Second-order bounds on the dipole moment μ_z of 2-oxazolidinone

2-Oxazolidinone, C₃H₅NO₂, has the SMILES O=C1NCCO1, whose order numbers its heavy atoms. The conformer taken has these (x, y, z) in Å: O1 (0.07, 0.07, −2.65), C2 (0, −0.03, −1.45), N3 (−0.22, 0.97, −0.52), C4 (0.11, 0.51, 0.82), C5 (−0.11, −1.00, 0.63), O6 (0.12, −1.22, −0.77), H on N3 (−0.02, 1.92, −0.82), H on C4 (−0.55, 0.94, 1.58), H on C4 (1.15, 0.74, 1.10), H on C5 (0.58, −1.62, 1.20), H on C5 (−1.14, −1.29, 0.87). Ĥ is the Coulomb Hamiltonian of 34 electrons (12 more are frozen) in 18 orbitals: 7a² 8a² 9a² 10a² 11a² 12a² 13a² 14a² 15a² 16a² 17a² 18a² 19a² 20a² 21a² 22a² 23a² of Hartree–Fock (RHF) in cc-pVDZ, and the lowest of the 12 virtual combinations closest to the STO-3G space. Its rounded integrals define a finite-basis problem, not the continuum one. Energies are in Eh, with totals counted from E(RHF) = −320.732 Eh. The Fock levels are 7a −1.465 (46% on O6), 8a −1.361 (51% on O1), 9a −1.242 (48% on N3), 10a −1.032 (29% on C5), 11a −0.885 (26% on H), 12a −0.826 (33% on N3), 13a −0.718 (22% on O1), 14a −0.715, 15a −0.662 (19% on O6), 16a −0.615 (49% on O1), 17a −0.599, 18a −0.590 (23% on O6), 19a −0.576 (21% on C5), 20a −0.528 (34% on O6), 21a −0.455 (46% on O6), 22a −0.448 (76% on O1), 23a −0.412 (58% on N3) and 24a 0.289 (60% on C2). Percentages are uncertified weights of orbitals on atoms (all H together) and, below, of vectors in excitations i → a of the RHF determinant (only the largest are listed).

ψ is the lowest of 171 ¹A states (in C₁), and A is the dipole moment μ_z, Σqz over all charges q, about the centre of nuclear charge (in D). Operators are projected on these states. Enclose ⟨A⟩ in ψ with a width quadratic in the error of the trial states φ: the normalized Møller–Plesset wavefunctions through a given order. A sharp floor under the second level may be used. Bounds are rounded outwards. Widths are taken from the printed bounds; other table entries, intermediate steps and diagnostics use unrounded values.

As exceptions, shares of the width and ratios quoted in the text come from the printed numbers. The bound s on the sine of φ's angle to ψ is rounded up.

The one-electron matrix of A has the rounded eigenvalues −9.37, −7.87, −7.59, −6.58, −6.37, −3.17, −1.7, −0.45, 0.38, 0.75, 1.19, 1.76, 2.45, 4.07, 7.36, 9.42, 9.75, 11.34, and the frozen electrons add 3.93. Filling the unrounded ones from either end with 17 pairs gives A₋ = −8.1 ≤ A ≤ A₊ = 33.4. The second ¹A level (86% 22a → 24a), rounded down, is β = 0.284. A verified Cholesky factorization of Ĥ − β plus a rank-one term proves that only ψ lies below it (this step needs the whole matrix, and is not timed below). Let E and a be the means in φ, r = (Ĥ − E)φ, σ = ‖r‖ and f = (A − a)φ. By Temple and Eckart, the sine of φ's angle to ψ is at most s = σ/√(σ² + (β − E)²).

For x ⊥ φ, subtracting [Ĥ, |x⟩⟨φ| − |φ⟩⟨x|] from A leaves ⟨A⟩ unchanged since ψ is an eigenstate (the hypervirial theorem). In φ, the mean becomes a′ = a − 2⟨r, x⟩ and the spread ρ = ‖f − Kx‖, where K is Ĥ − E projected off φ. Splitting ψ along and across φ then puts ⟨A⟩ between a′ ∓ 2sρ + s²(A∓ − a′ ∓ 2σ‖x‖), and solving Kx ≈ f removes the term linear in s.

Order 3 has E = −0.0191 and σ = 0.007715, so s = 0.007715/√(0.007715² + 0.3031²) ≈ 0.0255. It has a = 5.1004, ‖f‖ = 3.957 and ⟨r, f⟩ = 0.0182. On f, K has mean 0.45528 and root mean square 0.46434, so the best multiple is x = (0.45528/0.46434²) f = 2.11 f, with ρ = 3.957×√(1 − (0.45528/0.46434)²) ≈ 0.778. With x minimizing ρ among m vectors f, Kf, …:
m | ms | ρ | ‖x‖ | a′ | 2sρ | lower | upper
0 | – | 3.96 | 0 | 5.1004 | 0.201 | 4.89 | 5.33
1 | 0.2 | 0.778 | 8.36 | 5.0235 | 0.0396 | 4.97 | 5.09
2 | 1 | 0.303 | 8.76 | 5.0172 | 0.0154 | 4.993 | 5.052
4 | 3 | 0.0698 | 8.86 | 5.0155 | 0.00355 | 5.003 | 5.038
8 | 4 | 0.00435 | 8.87 | 5.0159 | 0.000221 | 5.007 | 5.035
16 | 5 | 1.34×10⁻⁵ | 8.87 | 5.0159 | 6.83×10⁻⁷ | 5.007 | 5.035

At m = 8 the bounds are 5.0159 − 0.000221 − 0.000647×(13.12 + 0.14) and 5.0159 + 0.000221 + 0.000647×(28.38 + 0.14). The two terms in ρ are then 1.6% of the width, against 91% at m = 0. The last x is 60% 23a → 24a and 27% 21a → 24a, and its largest contributions to a′ − a are −0.029 (23a → 24a), −0.022 (21a → 24a) and −0.0056 (19a 23a → 24a²).

Diagonalization gives 5.01573, from which these errors are counted. Each row uses the first m within 15% of its best width, and the last column divides its width by 0.347, the distance from RHF's 5.363 to the uncertified true 5.016 (A₋ or A₊ marks a bound no better than that):
φ | dimension | σ | s | error of a | of the last a′ | width at m = 0 | m used | lower | upper | relative width
RHF | 1 | 0.154 | 0.476 | 0.35 | 0.053 | 18 | 2 | 0 | 13 | 37
order 1 | 171 | 0.0435 | 0.144 | 0.31 | 0.0049 | 3.2 | 4 | 4.70 | 5.65 | 2.7
order 2 | 171 | 0.0176 | 0.0581 | 0.17 | 0.00077 | 1.2 | 4 | 4.96 | 5.13 | 0.49
order 3 | 171 | 0.00772 | 0.0255 | 0.085 | 0.00012 | 0.44 | 8 | 5.007 | 5.035 | 0.081
order 4 | 171 | 0.00343 | 0.0114 | 0.040 | 1.8×10⁻⁵ | 0.19 | 8 | 5.0139 | 5.0196 | 0.016
order 6 | 171 | 0.000661 | 0.00219 | 0.0077 | 2.8×10⁻⁷ | 0.035 | 16 | 5.01567 | 5.01587 | 0.00058

From order 1 to order 6, s falls 66-fold, the plain width 91-fold and the corrected one 4800-fold. The RHF value, 5.362753, is first excluded by order 2, and order 6 proves that correlation in this space lowers ⟨A⟩ by 0.34688 to 0.34709 D. ⟨A⟩ is positive, as order 1 is the first to prove. Of the uncertified shift, −0.347, changes of occupation (chiefly 18a −0.003, 19a −0.008, 21a −0.010, 23a −0.009 and 24a +0.035) supply 0.147. The other −0.494 is off-diagonal, A_pq times the density matrix, with its largest terms from 23a–24a (2×2.27×(−0.0243) ≈ −0.11), 21a–24a (2×1.68×(−0.0279) ≈ −0.094) and 19a–21a (2×4.21×(−0.00805) ≈ −0.068).

Changing O1–C2 from 1.21 Å (moving its two sides rigidly), with new orbitals, order 6 gives:
O1–C2 | RHF | range | s | m | ρ | a′ | lower | upper
1.10 Å | 4.42 | [−8.2, 32.5] | 0.0013 | 16 | 7.5×10⁻⁶ | 4.175056 | 4.175035 | 4.175102
1.40 Å | 6.84 | [−8.5, 34.4] | 0.0037 | 8 | 0.0054 | 6.39974 | 6.39950 | 6.40017
1.60 Å | 7.75 | [−9.9, 34.2] | 0.0014 | 16 | 6.6×10⁻⁵ | 7.641713 | 7.641681 | 7.641762
1.90 Å | 7.44 | [−13.4, 32.7] | 0.0013 | 16 | 4.6×10⁻⁵ | 7.577240 | 7.577208 | 7.577279

So ⟨A⟩ is higher at 1.60 Å than at any other value shown.